Forces and potentials from energy bounds for ¹Σ⁺ and ³Σ⁺ in He₃H⁵⁺ (line, R = 1.25 bohr)

Two electrons move in the continuum around fixed nuclei: He(1), He(2), He(3) and H lie on a line in that order, with spacing R, where R = 1.25. In atomic units Ĥ = h₁ + h₂ + 1/r₁₂, with h = −∇²/2 − 2/r_He(1) − 2/r_He(2) − 2/r_He(3) − 1/r_H. Energies omit the nuclear repulsion, 2/1.25 + 2·4/1.25 + 2/2.5 + 4/2.5 + 2/3.75 ≈ 10.933. The point group is C∞v, of whose rotations about the z axis only multiples of 45° are used to sort the states. In each of the sectors ¹Σ⁺ (totally symmetric) and ³Σ⁺, the levels are E₀ ≤ E₁ ≤ …, with each multiplet counted once. What does an enclosure of E₀ prove about the exact state?

Bounds are rounded outwards (lower ones and ρ down, upper ones up), and the factor 2λ + 2c − s is rounded up. Relative widths come from the printed numbers.

Certified lower bounds on the levels of h include −5.789 (1σ), −4.874 (2σ) and −3.972 (3σ). Their sums bound the levels of Ĥ, as the repulsion is positive. Bazley's projection, 1/r₁₂ ≥ (Q r₁₂ Q)⁻¹ with Q spanned by the pairs of 41 orbitals, restores part of it:

sector | some low configurations without repulsion | Bazley's E₀ ≥ | Bazley's E₁ ≥
¹Σ⁺ | (1σ)² −11.578, 1σ 2σ −10.663, 1σ 3σ −9.761 | −10.599 | −9.688
³Σ⁺ | 1σ 2σ −10.663, 1σ 3σ −9.761, 2σ 3σ −8.846 | −10.060 | −9.113

A normalized ψ of K correlated Gaussians has λ = ⟨Ĥ⟩ and r = (Ĥ − λ)ψ. Even with half its kinetic energy, h is certified to stay above −8.4. So with T the electrons' kinetic energy and any s > 0, Ĥ + c ≥ (T + s)/2 for c = 16.8 + s/2. Given ρ ≤ E₁ and μ ≥ ⟨r|(Ĥ + c)⁻¹|r⟩, the weighted Temple inequality bounds λ − E₀ by ε = μ(ρ + c)/(ρ − λ). Where Bazley's bound on E₀ is closer, ε is the distance to that. The part χ of ψ orthogonal to the exact state lies above ρ and has ⟨χ|Ĥ − E₀|χ⟩ ≤ ε, so ‖χ‖² ≤ b = ε/(ρ − λ) and ⟨χ|T|χ⟩ ≤ τ = 2ε + (2λ + 2c − s)b. By hydrogen's inequality ⟨χ|1/r|χ⟩ ≤ ‖χ‖‖∇χ‖, its 1/r₁₂ is at most √(bτ), and its Σ1/r over both electrons twice that. For an operator A ≥ 0, √⟨A⟩ obeys the triangle inequality, so the exact mean lies between the two values (√⟨ψ|A|ψ⟩ ± √⟨χ|A|χ⟩)², once the larger is divided by 1 − b. Each step is rounded outwards, with μ covering the rounding of λ, and each ± has one more unit in its last digit for the rounding of the root before it.

¹Σ⁺ has ρ = −9.688, s = 2 and c = 17.8. Some smaller bases give:

K | λ | μ | ε | b | τ | √(T in ψ) ± √τ | exact T
32 | −10.542 | 0.0164 | 0.057 | 0.0668 | 0.951 | 1.969 ± 0.977 | [0.9, 9.4]
64 | −10.5483 | 0.00266 | 0.0251 | 0.0292 | 0.416 | 1.971 ± 0.646 | [1.7, 7.1]
128 | −10.54925 | 0.000283 | 0.00267 | 0.00311 | 0.0443 | 1.971 ± 0.212 | [3.0, 4.8]

At K = 256 (60 s), λ = −10.549350 and μ = 2.44×10⁻⁵. Rounding up, ε = 0.000230, b = 0.000230/0.861350 = 0.000268, τ = 2·0.000230 + 12.51·0.000268 = 0.00382 and √(bτ) = 0.00102.

A | mean in ψ | its root ± √(bound in χ) | exact mean | relative width
T | 3.88670 | 1.9715 ± 0.0620 | [3.64, 4.14] | 13%
1/r₁₂ | 0.89122 | 0.9440 ± 0.0321 | [0.83, 0.96] | 15%
Σ1/r_He(1) | 1.69866 | 1.3033 ± 0.0453 | [1.58, 1.82] | 14%
Σ1/r_He(2) | 3.10216 | 1.7613 ± 0.0453 | [2.94, 3.27] | 11%
Σ1/r_He(3) | 2.36568 | 1.5381 ± 0.0453 | [2.22, 2.51] | 12%
Σ1/r_H | 0.99427 | 0.9971 ± 0.0453 | [0.90, 1.09] | 19%

³Σ⁺ has ρ = −9.113, s = 2 and c = 17.8. Some smaller bases give:

K | λ | μ | ε | b | τ | √(T in ψ) ± √τ | exact T
32 | −10.039 | 0.0126 | 0.021 | 0.0227 | 0.350 | 2.135 ± 0.593 | [2.3, 7.7]
64 | −10.0440 | 0.00203 | 0.0160 | 0.0172 | 0.265 | 2.136 ± 0.516 | [2.6, 7.2]
128 | −10.04471 | 0.000209 | 0.00195 | 0.00210 | 0.0323 | 2.136 ± 0.181 | [3.8, 5.4]

At K = 256 (60 s), λ = −10.044779 and μ = 2.05×10⁻⁵. Rounding up, ε = 0.000192, b = 0.000192/0.931779 = 0.000207, τ = 2·0.000192 + 13.52·0.000207 = 0.00319 and √(bτ) = 0.000813.

A | mean in ψ | its root ± √(bound in χ) | exact mean | relative width
T | 4.56340 | 2.1362 ± 0.0566 | [4.32, 4.81] | 11%
1/r₁₂ | 0.58278 | 0.7634 ± 0.0287 | [0.539, 0.628] | 15%
Σ1/r_He(1) | 1.97556 | 1.4055 ± 0.0405 | [1.86, 2.10] | 12%
Σ1/r_He(2) | 2.52165 | 1.5880 ± 0.0405 | [2.39, 2.66] | 11%
Σ1/r_He(3) | 2.55513 | 1.5985 ± 0.0405 | [2.42, 2.69] | 11%
Σ1/r_H | 1.08629 | 1.0423 ± 0.0405 | [1.00, 1.18] | 17%

The total energy E is E₀ ∈ [λ − ε, λ] plus the centres' own [10.9333, 10.9334]. The virial theorem gives the force on a uniform stretch, −R dE/dR = E + ⟨T⟩:

state | E | E + ⟨T⟩ | dE/dR | the frame tends to
¹Σ⁺ | [0.3837, 0.3841] | [4.0237, 4.5241] | [−3.62, −3.21] | expand
³Σ⁺ | [0.8883, 0.8887] | [5.2083, 5.6987] | [−4.56, −4.16] | expand

The exact means are ordered (with overlapping ones in braces) as follows.
T: ¹Σ⁺ < ³Σ⁺
1/r₁₂: ³Σ⁺ < ¹Σ⁺
Σ1/r_He(1): ¹Σ⁺ < ³Σ⁺
Σ1/r_He(2): ³Σ⁺ < ¹Σ⁺
Σ1/r_He(3): {¹Σ⁺, ³Σ⁺}
Σ1/r_H: {¹Σ⁺, ³Σ⁺}